A rational local energy for a Hulthén potential with exponential terms

(a) A particle in three dimensions has H = −∇² + V with V = −6/(e^r − 1) + 4e^(−r) + 2e^(−2r) (ħ²/2m = 1). E₀ is its lowest energy. Bound E₀ by Barta's inequality, with a polynomial factor in the positive function, and by a trial state.
(b) As in (a), with V = −10/(e^r − 1) + 4e^(−r) + 2e^(−2r).
(c) As in (a), with V = −16/(e^r − 1) + 4e^(−r) + 2e^(−2r).

Bounds are rounded outwards (lower ones down, upper ones up). Gaps and percentages come from the rounded numbers as printed.

(a) The ground state has no node, so work among s states. On u = rψ, with u(0) = 0, H acts as −u″ + Vu. Put z = 1 − e^(−r) ∈ (0, 1), so that z′ = 1 − z and V = −6/z + 12 − 8z + 2z².

If u > 0 and U = Hu/u, the energy of any gu is ∫u²(g′² + Ug²), so E₀ ≥ inf U.

Take u = φ = z e^(−5r/2). Then
  u′/φ = 1/z − 7/2
  u″/φ = 49/4 − 6/z
  U = −1/4 − 8z + 2z²
  U + 25/4 = 6 − 8z + 2z² = (1 − z)(6 − 2z) ≥ 0
so E₀ ≥ −25/4 = −6.25.

Take u = (1 − z/2)φ with φ = z e^(−2r). Then
  u′/φ = 1/z − 4 + 2z
  u″/φ = −6/z + 16 − 8z
  U = (−1 − 6z + 6z² − z³)/(1 − z/2)
  (2 − z)(U + 25/6) = 19/3 − 97z/6 + 12z² − 2z³ = (z − 5/6)²(23/3 − 2z) + (z − 1)² + 1/108 ≥ 0
so E₀ ≥ −25/6 > −4.1667.

Take u = (1 − 3z/4 + 5z²/16)φ with φ = z e^(−7r/4). Then
  u′/φ = 1/z − 17/4 + 15z/4 − 95z²/64
  u″/φ = −6/z + 307/16 − 1185z/64 + 1805z²/256
  U = (−43/16 − 23z/64 + 1203z²/256 − 4z³ + 5z⁴/8)/(1 − 3z/4 + 5z²/16)
  (16 − 12z + 5z²)(U + 31/10) = 33/5 − 859z/20 + 1451z²/16 − 64z³ + 10z⁴ = (z − 3/8)²[(1 − z)(93/2 − 10z) + 13/32] + 39/10240 + 7z/40 ≥ 0
so E₀ ≥ −31/10 = −3.1.

Upper bound. The mean energy of any trial state is at least E₀. The state u = z e^(−ar) has ⟨zⁿ⁺¹⟩/⟨zⁿ⟩ = (n + 3)/(2a + n + 3), and kinetic energy a(a + 1). So ⟨H⟩ = a(a + 1) − 6(a + 1) + 12 − 24/(2a + 3) + 12/((a + 2)(2a + 3)), which has a minimum near a = 2.15, and a = 9/4 gives E₀ ≤ 117/16 − 39/2 + 12 − 16/5 + 32/85 = −819/272 < −3.0110.

A more flexible state does better. Take u = (1 − 3z/4)φ with φ = z e^(−3r/2), so that u′/φ = 1/z − 4 + 21z/8. Averaging over the normalized φ², ⟨zⁿ⁺¹⟩/⟨zⁿ⟩ = (n + 3)/(n + 6), so ⟨1/z²⟩ = 10, ⟨1/z⟩ = 5/2, ⟨z⟩ = 1/2, ⟨z²⟩ = 2/7, ⟨z³⟩ = 5/28 and ⟨z⁴⟩ = 5/42. Then
  norm = ⟨1 − 3z/2 + 9z²/16⟩ = 1 − 3/4 + 9/56 = 23/56
  kinetic = ⟨1/z² − 8/z + 85/4 − 21z + 441z²/64⟩ = 10 − 20 + 85/4 − 21/2 + 63/32 = 87/32
  potential = ⟨−6/z + 21 − 235z/8 + 83z²/4 − 15z³/2 + 9z⁴/8⟩ = −15 + 21 − 235/16 + 83/14 − 75/56 + 15/112 = −111/28
and E₀ ≤ (87/32 − 111/28)/(23/56) = −279/92 < −3.0326.

So −3.1000 ≤ E₀ ≤ −3.0326, a gap of 2.2% of the binding energy. Numerically (uncertified) E₀ ≈ −3.03724. On the same scale the lower bounds −6.2500, −4.1667 and −3.1000 miss it by 106%, 37% and 2.1%, and the upper bounds −3.0110 and −3.0326 by 0.86% and 0.15%.

(b) Put z = 1 − e^(−r) ∈ (0, 1), so that z′ = 1 − z and V = −10/z + 16 − 8z + 2z².

Take u = φ = z e^(−9r/2). Then
  u′/φ = 1/z − 11/2
  u″/φ = 121/4 − 10/z
  U = −57/4 − 8z + 2z²
  U + 81/4 = 6 − 8z + 2z² = (1 − z)(6 − 2z) ≥ 0
so E₀ ≥ −81/4 = −20.25.

Take u = (1 − z/2)φ with φ = z e^(−4r). Then
  u′/φ = 1/z − 6 + 3z
  u″/φ = −10/z + 36 − 18z
  U = (−15 + 2z + 6z² − z³)/(1 − z/2)
  (2 − z)(U + 17) = 4 − 13z + 12z² − 2z³ = (z − 2/3)²(215/24 − 2z) + (3/8)(z − 2/9)² ≥ 0
so E₀ ≥ −17.

Take u = (1 − z/2 + 17z²/100)φ with φ = z e^(−4r). Then
  u′/φ = 1/z − 6 + 351z/100 − 119z²/100
  u″/φ = −10/z + 1851/50 − 2463z/100 + 833z²/100
  U = (−801/50 + 693z/100 + 39z²/100 − 59z³/25 + 17z⁴/50)/(1 − z/2 + 17z²/100)
  (100 − 50z + 17z²)(U + 8073/500) = 63/5 − 1143z/10 + 156741z²/500 − 236z³ + 34z⁴ = (z − 1/4)²[(1 − z)(185 − 34z) + 16357/1000] + 243/16000 + 33z/500 + z²/2 ≥ 0
so E₀ ≥ −8073/500 = −16.146.

Upper bound. The state u = z e^(−ar) has ⟨zⁿ⁺¹⟩/⟨zⁿ⟩ = (n + 3)/(2a + n + 3), and kinetic energy a(a + 1). So ⟨H⟩ = a(a + 1) − 10(a + 1) + 16 − 24/(2a + 3) + 12/((a + 2)(2a + 3)), which has a minimum near a = 4.35, and a = 13/3 gives E₀ ≤ 208/9 − 160/3 + 16 − 72/35 + 108/665 = −2756/171 < −16.1169.

So −16.1460 ≤ E₀ ≤ −16.1169, a gap of 0.18% of the binding energy. Numerically (uncertified) E₀ ≈ −16.12174. On the same scale the lower bounds −20.2500, −17.0000 and −16.1460 miss it by 26%, 5.4% and 0.15%, and the upper by 0.030%.

(c) Put z = 1 − e^(−r) ∈ (0, 1), so that z′ = 1 − z and V = −16/z + 22 − 8z + 2z².

Take u = φ = z e^(−15r/2). Then
  u′/φ = 1/z − 17/2
  u″/φ = 289/4 − 16/z
  U = −201/4 − 8z + 2z²
  U + 225/4 = 6 − 8z + 2z² = (1 − z)(6 − 2z) ≥ 0
so E₀ ≥ −225/4 = −56.25.

Take u = (1 − z/2)φ with φ = z e^(−7r). Then
  u′/φ = 1/z − 9 + 9z/2
  u″/φ = −16/z + 81 − 81z/2
  U = (−51 + 43z/2 + 6z² − z³)/(1 − z/2)
  (2 − z)(U + 519/10) = 9/5 − 89z/10 + 12z² − 2z³ = 2(z − 1/2)²(1 − z) + 8(z − 2/5)² + 1/50 ≥ 0
so E₀ ≥ −519/10 = −51.9.

Upper bound, from the last function. Averaging over the normalized φ², ⟨zⁿ⁺¹⟩/⟨zⁿ⟩ = (n + 3)/(n + 17), so ⟨1/z²⟩ = 120, ⟨1/z⟩ = 8, ⟨z⟩ = 3/17, ⟨z²⟩ = 2/51, ⟨z³⟩ = 10/969 and ⟨z⁴⟩ = 1/323. Then
  norm = ⟨1 − z + z²/4⟩ = 1 − 3/17 + 1/102 = 5/6
  kinetic = ⟨1/z² − 18/z + 90 − 81z + 81z²/4⟩ = 120 − 144 + 90 − 243/17 + 27/34 = 105/2
  potential = ⟨−16/z + 38 − 34z + 31z²/2 − 4z³ + z⁴/2⟩ = −128 + 38 − 6 + 31/51 − 40/969 + 1/646 = −61649/646
and E₀ ≤ (105/2 − 61649/646)/(5/6) = −83202/1615 < −51.5182.

So −51.9000 ≤ E₀ ≤ −51.5182, a gap of 0.74% of the binding energy. Numerically (uncertified) E₀ ≈ −51.51873. On the same scale the lower bounds −56.2500 and −51.9000 miss it by 9.2% and 0.74%, and the upper by 0.0010%.